Stretching zero-point energy of HAuCl⁻

Consider the 2 bonds of HAuCl⁻, leaving out all other motion: 1 is Au–Cl (2.407 Å, a = 1.59 Å⁻¹); 2 is Au–H (1.588 Å, a = 1.64 Å⁻¹). With Δrᵢ a bond's extension and aᵢ its Morse parameter, let xᵢ = aᵢΔrᵢ ∈ ℝ, pᵢ = −i∂/∂xᵢ and yᵢ = 1 − exp(−xᵢ). Wilson's kinetic matrix and B3LYP/def2-TZVPPD force constants, rounded and without couplings under 0.4%, give symmetric matrices g and f. In cm⁻¹, H = p·gp + y·fy, with

p·gp = 1.44p₁² + 45.2p₂² − 0.45p₁p₂,
y·fy = 12200y₁² + 24000y₂² + 3900y₁y₂.

Bound its lowest eigenvalue E. All claims are about this model, not about experiment.

Bounds, including any figure marked "at least" or "at most", are rounded outwards (lower ones down, upper ones up); within lower bounds, ε and d·η/2 are rounded up, and the bonds' energies down. The percentages below come from the printed numbers.

Uncoupled, each bond would be a Morse oscillator with energy √(gᵢᵢfᵢᵢ) − gᵢᵢ/4, in all 132.1843 + 1030.2373 = 1162.4216. Since |2gᵢⱼpᵢpⱼ| ≤ ε(gᵢᵢpᵢ² + gⱼⱼpⱼ²) for ε = |gᵢⱼ|/√(gᵢᵢgⱼⱼ), and likewise for f, paying for the cross terms leaves the shares (0.972, 0.972) of the gᵢᵢ and (0.886, 0.886) of the fᵢᵢ. So E ≥ 122.65 + 955.56 = 1078.21, and with one quantum in bond 1 the next level is at least 1321.41.

Completing a square with any vector field F(x) gives p·gp ≥ div F − F·g⁻¹F. Take F = N(y − η) for a matrix N with diagonal d, so that div F = Σdᵢ(1 − yᵢ), and put η = f⁻¹d/2. What remains is a quadratic form, and

E ≥ tr N − d·η/2 whenever f − Nᵀg⁻¹N ⪰ 0.

For N = diag(116.3, 1022.6) that matrix has the pivots 2800, 1.33, and E ≥ 1138.9 − 10.92. The choice N = √(gf) makes the matrix vanish. Its trace is half the sum of the harmonic frequencies 263.3, 2082.5, which before their rounding is at least 1172.8959. It has d = (131.49, 1041.40) and η = (0.00195, 0.0215), whose unrounded values give d·η/2 ≤ 11.3428. A rounded version that passes the test exactly is N = [131.49, −2.21; 72.81, 1041.4], which gives 1161.5473.

From above, take the product of exp(−bᵢ(1 − mᵢ)xᵢ + bᵢyᵢ), with b = (92.04, 23.04) and means ⟨y⟩ = m = (0.00199, 0.0215). Its energy is 575.65 (kinetic) + 575.78 (variances) + 11.31 (m·fm). Ritz's method multiplies it by polynomials in y. Each distance below is to the best opposite bound, 1161.555277 or 1161.555368, relative to the anharmonic correction 11.3428.

method | bound | distance | time
N diagonal | ≥ 1127.98 | 296% | 20 ms
N full (4 entries) | ≥ 1161.5531 | 0.020% | 2 ms
degree 0 (1 function) | ≤ 1162.8 | 11% | 10 ms
degree 2 (6 functions) | ≤ 1161.579 | 0.21% | 10 ms
degree 4 (15 functions) | ≤ 1161.55551 | 0.0021% | 10 ms
degree 6 (28 functions) | ≤ 1161.555368 | 0.00080% | 20 ms

Temple's inequality, with the variance 0.01435 at degree 6 and the next level's bound 1321.41, gives E ≥ 1161.555277. That beats the full N. So 1161.555277 ≤ E ≤ 1161.555368 for HAuCl⁻, and the uncoupled value is too high by at least 0.86.

Relative to the diagonal, bonds 1 and 2 are coupled by −0.028 in g and 0.114 in f, and their y's have correlation −0.045 in the Ritz state. Ignoring it costs at most 34 from below (N diagonal) and at most 1.3 from above (a product).

For other masses, recalculate the full N, and the Ritz value at degree 6 with b and m adapted to the new g. A deuteron on bond 2 makes g₂₂ = 22.72 and 863.8690 ≤ E ≤ 863.8715.

Gaps and ratios use the printed bounds unless stated. Intermediate decimals and uncertified values are each rounded from full precision. The final lower bound is from Temple's inequality. The rounded N that is printed proves less.